Grand potential of free fermions on the checkerboard lattice with two types of bond at T = 1

The infinite checkerboard lattice has sites A and B in each cell (r₁,r₂). With a bare letter meaning cell 0, the bonds of type 1 are the translates of A–A(1,0), A–B, A–B(1,0), A–B(0,−1) and A–B(1,−1); those of type 2 are the translates of B–B(0,1). Spinless fermions hop with the one-particle matrix h, whose elements are −1 on type 1 and −2 on type 2, with site energies 0 on A and 2 on B measured from the chemical potential. With Boltzmann's constant 1, bound W = 1/2 − T ln 2 − Ω, where Ω is the grand potential per site.

Bounds are rounded outwards (lower ones down, upper ones up), and the gaps between them come from the printed numbers. The factor by which the site weights grow is rounded up to a multiple of 1/2.

Over h's eigenvalues ε, Ω = ⟨ε⟩/2 − T⟨ln 2cosh(ε/2T)⟩. So W is the mean of g(x) = ln cosh((1/2)√x) over the spectrum of x = h². As a sum of T ln(1 + x/ν²) over Matsubara frequencies ν, g has derivatives of alternating sign. The absolute entries of h map the site weights (2, 3) to (16, 26), at most 9 times as much, so x ≤ 81.

Summing the squares in a row of hᵏ gives the diagonal of h²ᵏ.
At A, h²: 6×1² = 6; h⁴: 6² + 8×2² + 14×1² = 82; h⁶: 4×15² + 2×11² + 3×8² + 4×6² + 12×4² + 4×3² + 8×2² + 10×1² = 1748; h⁸: 82² + 4×56² + 2×50² + 2×44² + 4×35² + 4×33² + 4×29² + 2×22² + 6×14² + 8×12² + 10×8² + 4×7² + 2×6² + 4×5² + 8×4² + 4×3² + 6×1² = 45234.
At B, h²: 3×2² + 4×1² = 16; h⁴: 16² + 2×6² + 2×4² + 6×2² + 12×1² = 396; h⁶: 2×58² + 52² + 2×16² + 4×15² + 2×8² + 4×6² + 14×4² + 4×3² + 2×2² + 12×1² = 11396.

For k = 0, 1, …, the moments mₖ = ⟨xᵏ⟩ begin 1, 11, 239, 6572, 197943, 6232816, 201510968, 6631123244. The means of (81 − x)xᵏ begin 70, 652, 12787, 334389, 9800567, 303347128.

A Gauss, Radau or Lobatto rule replaces the spectrum by a few weighted nodes with the same moments up to order K, fixing none, one or both ends of x's range as nodes. The others are the roots of a polynomial that is orthogonal under the weight which vanishes at those ends. The rule integrates a Hermite interpolant of g, whose remainder has one sign, so rules with a node at 0 give lower bounds and the others upper bounds.
K = 1: Lobatto gives (70/81) g(0) + (11/81) g(81), so W ≥ 0.516.
   Gauss gives g(11), so W ≤ 1.001.
K = 2: Radau gives (118/239) g(0) + (121/239) g(239/11), so W ≥ 0.833.
   Radau gives 0.9765 g(326/35) + (59/2509) g(81) ≈ 0.858 + 0.090, so W ≤ 0.948.
K = 3: Lobatto gives 0.45377 g(0) + 0.541555 g(19.612) + 0.00467948 g(81) ≈ 0 + 0.830 + 0.018, so W ≥ 0.848.
   Gauss, from the roots of 118x² − 3943x + 15171, gives 0.7326 g(4.437) + 0.2674 g(28.98) ≈ 0.348 + 0.536, so W ≤ 0.884.
K = 4: Radau, from the roots of 15171x² − 606665x + 4117193, gives 0.25982 g(0) + 0.537741 g(8.6636) + 0.202434 g(31.325) ≈ 0 + 0.4463 + 0.4269, so W ≥ 0.8732.
   Radau, from the roots of 469986x² − 15070106x + 54514259, gives 0.713116 g(4.15606) + 0.2863259 g(27.90895) + 0.0005579 g(81) ≈ 0.319885 + 0.559299 + 0.002124, so W ≤ 0.8814.
K = 5: Lobatto, from the roots of x² − 38.78137x + 247.7122, gives 0.2413 g(0) + 0.543427 g(8.06432) + 0.215189 g(30.7170) + 9.455×10⁻⁵ g(81) ≈ 0 + 0.42579 + 0.44800 + 0.00036, so W ≥ 0.8741.
   Gauss, from the roots of 1069747x³ − 54686851x² + 688266722x − 1531153837, gives 0.56715 g(2.8228) + 0.27682 g(15.424) + 0.15603 g(32.875) ≈ 0.18024 + 0.35711 + 0.33966, so W ≤ 0.8771.

Gaps are relative to the last row's midpoint, W ≈ 0.876, and some odd K are skipped.
K | W ≥ | W ≤ | gap/W
6 | 0.87598 | 0.87680 | 0.094%
7 | 0.87605 | 0.87632 | 0.031%
8 | 0.876201 | 0.876290 | 0.010%
10 | 0.8762223 | 0.8762318 | 0.0011%
12 | 0.8762248 | 0.8762259 | 0.00013%
13 | 0.87622496 | 0.87622533 | 4.2×10⁻⁵%
These rules and 20 exact moments took 0.1 s. The high-temperature series begins 11/8 − 239/192 + 1643/720 − 1121677/215040 ≈ −2.804, with growing terms from the second on. At K = 8, knowing only x ≤ 162 gives W ≤ 0.876302, and having no ceiling W ≤ 0.876315, which multiply the gap by 1.1 and 1.3.

Now reverse the hopping's sign on the A–A(1,0) and A–B(0,−1) bonds.
At A, h²: 6×1² = 6; h⁴: 6² + 5² + 3² + 4×2² + 12×1² = 98; h⁶: 2×27² + 15² + 13² + 2×11² + 9² + 3×8² + 2×7² + 6×4² + 3×3² + 12×2² + 8×1² = 2644.
At B, h²: 3×2² + 4×1² = 16; h⁴: 16² + 2×8² + 5² + 2×4² + 3² + 4×2² + 10×1² = 476; h⁶: 72² + 2×64² + 2×27² + 2×24² + 15² + 13² + 9² + 2×8² + 2×7² + 16×4² + 3×3² + 10×1² = 16980.
The moments become 1, 11, 287, 9812, 371543, 14730696, …, first differing at m₂. With the same K for both models, it takes K = 4 to prove that this raises Ω, by W ≤ 0.8491 against the old bound, W ≥ 0.8732.